Proving the ground-state spin of a seven-site cluster with 17 bonds as a site energy varies

The seven sites have one orbital each, and the 17 bonds are 1–2–…–7, 1–3, 1–4, 1–6, 1–7, 2–4, 2–6, 2–7, 3–6, 3–7, 4–7 and 5–7. The Hamiltonian is H = −t Σ hᵢⱼ + U Σ nᵢ↑nᵢ↓, where hᵢⱼ = Σσ (c†ᵢσ cⱼσ + h.c.) hops along a bond. Here t = 1 and U = 8, so energies are in units of t.

Let H(λ) be this Hamiltonian with the energy of sites 1, 2 and 3 lowered by λ. E(S) is the finite model's lowest energy with six electrons and total spin S. Which spin is lowest at each point of 1.5 ≤ λ ≤ 4?

Lower bounds are rounded down, intervals where the spin is proved are rounded inwards, and those that contain a crossing outwards. Percentages come from the printed intervals.

Values on a grid prove nothing in between, but each E is a minimum of functions linear in λ, and so is concave. It therefore lies above the chord through any two lower bounds, between their points, and below the straight line ⟨H(λ)⟩ of any one trial state, whose slope is that state's occupation of the shifted sites, with a minus sign. The lower bounds below come from verified Cholesky factorizations (the numbers of multiplets are 490 for S = 0 and 588 for S = 1; 0.8 s in all), and the lines from the lowest state at each point, rounded upwards.

λ | E(0) ≥ | line above E(0) | E(1) ≥ | line above E(1) | other spins ≥
1.5 | −9.8779 | −5.4984 − 2.9196λ | −9.7658 | −5.41 − 2.9038λ | −9.4841
2.5 | −12.8265 | −5.3885 − 2.9751λ | −12.8045 | −5.0626 − 3.0967λ | −12.5492
2.7 | −13.4225 | −5.3628 − 2.985λ | −13.4250 | −5.0328 − 3.1081λ | −13.1704
4 | −17.3444 | −5.1457 − 3.0496λ | −17.5166 | −4.7609 − 3.1889λ | −17.2817

The lines above E(1) from λ = 2.7 and 4 meet at λ ≈ 3.3651, at a height of −15.4919. The nearest rival chord, under E(0), is at −15.4290 there and clears both ends too, so S = 1 on that whole interval. Between λ = 2.5 and 2.7, the chord under E(1) minus the line −5.3885 − 2.9751λ above E(0) goes from 0.02175 to −0.00373, which gives S = 0 from 2.5 up to 2.670. Between λ = 2.7 and 2.5, the chord under E(0) minus the line −5.0328 − 3.1081λ above E(1) goes from 0.00217 to −0.02345, which gives S = 1 from 2.7 down to 2.684. The points were chosen one at a time, each near the middle of a long stretch that was still open. Using every interval's chords and the lines from its two ends, they decide this much:

point added | proved | share of the range left open
1.5 and 4 | S = 0 on (1.5, 2.11); S = 1 on (3.15, 4) | 42%
2.5 | S = 0 on (1.5, 2.63); S = 1 on (2.77, 4) | 5.6%
2.7 | S = 0 on (1.5, 2.677); S = 1 on (2.684, 4) | 0.28%

The singlet and the triplet cross somewhere in 2.677 ≤ λ ≤ 2.684. At λ = 2.7 their lines' slopes are −2.985 and −3.1081, so raising λ favours the triplet.